A correlation in the Ising antiferromagnet on the diamond lattice

The infinite diamond lattice has sites A and B in each cell (x,y,z). The bonds are A–B, A–B(−1,0,0), A–B(0,−1,0), A–B(0,0,−1) and their translates, where a bare letter means cell 0. Each site has a spin + or −, and δᵢⱼ is 1 for equal spins and 0 otherwise. The Boltzmann weight has a factor (2/3)^δᵢⱼ for each bond. Up to a shift of the energy's zero, that is H = −ΣJσᵢσⱼ with βJ = −0.203. Bound ⟨δᵢⱼ⟩ on sites A and B(0,−1,0), averaged over the lattice's symmetries, in any periodic Gibbs state.

Bounds are rounded outwards (lower ones down, upper ones up), and the gaps between them come from the printed numbers.

Averaging over lattice symmetries and reversing all spins keeps a state Gibbs. In a Gibbs state any finite set of free sites has Boltzmann probabilities given its boundary (the Dobrushin–Lanford–Ruelle equations), but the boundary's distribution is unknown. So any quantity's average lies between its least and greatest conditional mean, and terms that average to zero by symmetry may be added to it first. The tables give these conditional means, with one boundary state for each distinct row of means, and in each ⟨X⟩ is the wanted average.

Let site 0 = A be free, with the boundary 1 = B, 2 = B(−1,0,0), 3 = B(0,−1,0), 4 = B(0,0,−1). Take X = (δ₀₁ + δ₀₂ + δ₀₃ + δ₀₄)/4.
boundary | odds +:− | X
++++ | 16:81 | 16/97
+++− | 4:9 | 21/52
++−− | 1:1 | 1/2
X is least at ++++, so ⟨X⟩ ≥ 16/97. X is greatest at ++−−, so ⟨X⟩ ≤ 1/2.

Let sites 0 = B(−1,0,0) and 1 = A be free, with the boundary 2 = A(−1,0,0), 3 = A(−1,1,0), 4 = A(−1,0,1), 5 = B, 6 = B(0,−1,0), 7 = B(0,0,−1). Take X = δ₀₁ and Y = (δ₀₂ + δ₀₃ + δ₀₄ + δ₁₅ + δ₁₆ + δ₁₇)/6. By symmetry ⟨X⟩ = ⟨Y⟩.
boundary | odds ++:+−:−+:−− | X | Y | X + (3/4)(X − Y) | X − (2/5)(X − Y)
++++++ | 64:324:324:729 | 0.550 | 0.269 | 0.761 | 0.438
+++++− | 16:36:81:81 | 97/214 | 0.3637 | 0.520 | 0.417
++++−− | 16:16:81:36 | 52/149 | 99/298 | 0.362 | 0.342
+++−−− | 144:64:729:144 | 0.2664 | 0.1924 | 0.322 | 0.237
++−++− | 4:9:9:9 | 13/31 | 44/93 | 0.379 | 41/93
++−+−− | 4:4:9:4 | 8/21 | 29/63 | 9/28 | 0.413
X + (3/4)(X − Y) is least at ++−+−−, so ⟨X⟩ ≥ 9/28. X − (2/5)(X − Y) is greatest at ++−++−, so ⟨X⟩ ≤ 41/93.

Using every such identity gives a linear program for the boundary states' probabilities. Each row below adds one set of free sites, which replaces any that it contains. Gaps are relative to |⟨δᵢⱼ⟩ − 1/2|, the distance from random states, which is 0.105 at the last row's midpoint.
region added | unknowns | ⟨δᵢⱼ⟩ ≥ | ⟨δᵢⱼ⟩ ≤ | gap | time
each single site | 3 | 0.164 | 0.500 | 320% | <0.01 s
B(−1,0,0), A | 8 | 0.321 | 0.441 | 114% | 0.01 s
B(0,−1,0), A(1,−1,0), A | 44 | 0.361 | 0.421 | 57% | 0.04 s
B(0,0,−1), A(1,0,−1), A(0,1,−1), A | 104 | 0.361 | 0.414 | 50% | 0.1 s
B(0,0,−1), A(1,0,−1), B(0,−1,0), A(1,−1,0), A | 648 | 0.382 | 0.408 | 25% | 3 s
B(1,−1,−1), B(0,0,−1), A(1,0,−1), B(0,−1,0), A(1,−1,0), A | 330 | 0.382 | 0.408 | 25% | 1 s
B(0,0,−1), A(1,0,−1), B(1,0,−1), A(0,1,−1), B(0,1,−1), A, B | 978 | 0.383 | 0.407 | 23% | 21 s

In row 4, the range is [0.300, 0.437] from one region and its own symmetries alone, the same with identities between single sites and [0.361, 0.414] with those between pairs. The largest shifts, in total variation, that each neighbour alone can cause in a site's distribution sum to as much as 4×5/26 ≈ 0.769, so Dobrushin's criterion proves the Gibbs state unique. With the weight (2/3)^(δᵢⱼ) changed to w^(δᵢⱼ), row 4 gives [0.034, 0.350] at w = 1/3, [0.184, 0.378] at w = 1/2, [0.438, 0.448] at w = 4/5 and [0.465, 0.468] at w = 7/8.